Finite-size gap criteria for a qutrit chain with a matrix-product ground state

On an infinite chain with the states |0⟩, |1⟩, |2⟩, Ω has amplitudes ⋯A(s₁)A(s₂)⋯, where
A(0) = [[2,2], [1,0]]
A(1) = [[1,1], [−1,−1]]
A(2) = [[1,−1], [−1,0]]
In H = Σhᵢ, each h projects 2 adjacent sites on the kernel of their density matrix in Ω. Bound the bulk gap Δ.

All bounds are rounded outwards (lower ones down, upper ones up). The percentage width comes from the printed bounds, as does the percentage after “at least”, which is rounded down.

The entries of A(s₁)A(s₂) give the 2-site states that occur in Ω:
(1,1): 6|00⟩ + 3|10⟩ + |20⟩ + 2|21⟩ + 2|22⟩
(1,2): 4|00⟩ − 2|02⟩ + 2|10⟩ − |12⟩ + 2|20⟩ + 2|21⟩ − |22⟩
(2,1): 2|00⟩ + |01⟩ + |02⟩ − 3|10⟩ − 2|20⟩ − |21⟩ − |22⟩
(2,2): 2|00⟩ + |01⟩ − |02⟩ − 2|10⟩ + |12⟩ − 2|20⟩ − |21⟩ + |22⟩
They span 4 of 9 dimensions. Products of length 2 span all 2×2 matrices and 3 sites have exactly 4 zero-energy states. So on any longer stretch those differ only by their end indices, and Ω is the infinite chain's only one. The range of h is the orthogonal complement, spanned by these vectors:
|11⟩
|10⟩ + |12⟩ − |20⟩ − |22⟩; |00⟩ − 2|01⟩ + 2|20⟩ − 4|21⟩; 3|01⟩ + 2|10⟩ − 2|12⟩ − 3|21⟩; 2|01⟩ + |02⟩ − 2|10⟩ + 4|12⟩ + 4|20⟩ + |21⟩

H² is H plus anticommutators, and only those of overlapping terms can be negative. Projectors obey {h₁,h₂} ≥ −c(h₁ + h₂), where c² is the largest eigenvalue x < 1 of h₁h₂. Its distinct blocks with such an x above 0:
On the 26 states connected to |000⟩ h₁ and h₂ have ranks 14 and 14; x = 0.706
So c ≤ 0.841: H² ≥ (1 − 2c)H has coefficient −0.682 and fails.

Finite-size criteria. Let εₘ be the least nonzero level of m consecutive terms. Here ε₅ ≥ 0.1451, so for weights wⱼ the translates of (Σwⱼhⱼ)² sum to at least ε₅(Σwⱼ)²H/5, by Cauchy–Schwarz. That sum counts the products of terms n apart with weight qₙ = Σwⱼwⱼ₊ₙ. Compared with q₁H², it lacks only products of commuting terms, which are ≥ 0, and h² = h bounds its excess.
Knabe's flat weights: w = (1, 1, 1, 1, 1), q = (5, 4, 3, 2, 1), so 4H² + H ≥ (5²/5)·0.1451H, which is empty unless ε₅ > 1/5.
Gosset and Mozgunov's j(m + 1 − j): w = (5, 8, 9, 8, 5), q = (259, 224, 154, 80, 25), so 224H² + 35H ≥ (35²/5)·0.1451H, and Δ ≥ 0.00245.

The transfer map E(X) = ΣA(s)XA(s)ᵀ is [[6,4,4,6], [0,−1,2,−1], [0,2,−1,−1], [3,1,1,1]] on X₁₁,X₁₂,X₂₁,X₂₂. From (x + 3)(x − 8)(x² − 3) = 0 its top eigenvalue is λ = 8, with left eigenvector L = [[3,2], [2,2]] and right R = [[17,−1], [−1,7]]. The next in modulus is −3, so the correlation length is 1.02.

One site has density matrix [[213,22,−1], [22,11,5], [−1,5,20]]/244. A single mode Σₓe^(ikx)(Oₓ − ⟨O⟩)Ω is orthogonal to Ω, so Δ is at most its energy f/S, where f and S are the Fourier sums over all x of ⟨O₀†HOₓ⟩ and of the connected Cₓ = ⟨O₀†Oₓ⟩. Cₓ and S come from unrounded values:
O | ⟨O⟩ | C₀, C₁, C₂ | f | k | S | Δ ≤
|0⟩⟨0| | 213/244 | 0.111, 0.0484, 0.00999 | 0.07874 + 0.04321 cos k | 0 | 0.2334 | 0.523
|0⟩⟨1| | 11/122 | 275/7442, −0.00813, 0.00135 | 0.0262 + 0.00326 cos k | π | 423/7442 | 0.404
|0⟩⟨2| | −1/244 | 0.0820, −0.0169, 0.0141 | 0.0577 + 0.00851 cos k | π | 0.167 | 0.295
|1⟩⟨0| | 11/122 | 0.865, −0.00813, 0.00135 | 1.21 + 0.268 cos k | π | 0.885 | 1.07
|1⟩⟨1| | 11/244 | 0.0430, −0.00203, −0.000624 | 0.0595 − 0.0153 cos k | 0 | 0.0375 | 1.18
|1⟩⟨2| | 5/244 | 0.0815, −13/3721, 0.00118 | 0.141 − 0.00442 cos k | π | 0.0918 | 1.59
|2⟩⟨0| | −1/244 | 0.873, −0.0169, 0.0141 | 0.592 + 0.157 cos k | π | 0.958 | 0.455
|2⟩⟨1| | 5/244 | 0.0447, −13/3721, 0.00118 | 0.03712 + 0.009036 cos k | π | 0.05495 | 0.512
|2⟩⟨2| | 5/61 | 280/3721, 0.0222, 0.00484 | 0.0569 + 0.0104 cos k | 0 | 0.132 | 0.510
Optimizing a plane wave of one tensor B that replaces the A's on 1, 2, 3, 4, 5 sites (8, 24, 72, 216, 648 parameters, 2 s) gives Δ ≤ 0.1782, 0.17553, 0.17528, 0.17526, 0.17526 at k = π.

The lower bounds from each length follow, except Knabe's, which is never positive. A semidefinite program also finds a γ for which H² − γH splits into positive m-term pieces and positive distant products, so Δ ≥ γ.
m | largest matrix | εₘ ≥ | Gosset–Mozgunov | unknowns in the program | γ | seconds
2 | 26 | 0.1599 | none | 11 | 0.0442 | 0.02
3 | 80 | 0.1509 | none | 254 | 0.1707 | 0.1
4 | 242 | 0.1465 | none | 2927 | 0.17473 | 9
5 | 728 | 0.1451 | 0.00245 | – | not run | 0.5

So 0.17473 ≤ Δ ≤ 0.17526, a width of 0.30% of the upper bound. The level ε₅ ≤ 0.1452, with <1, 3, 9, 47, 41% of its energy on successive terms, lies at least 16% below Δ: the ends put it inside the bulk gap.

Multiplying A(0) by t and rebuilding h gives these brackets, from γ on 3 terms and B on 4 sites:
t | correlation length | Δ
1/3 | 1.09 | 0.195 to 0.206
1/2 | 1.18 | 0.185 to 0.190
1 | 1.02 | 0.170 to 0.176
2 | 0.829 | 0.101 to 0.122
3 | 0.791 | 0.0344 to 0.0631
So t = 1/3 has a larger gap than t = 3, despite its longer correlation length.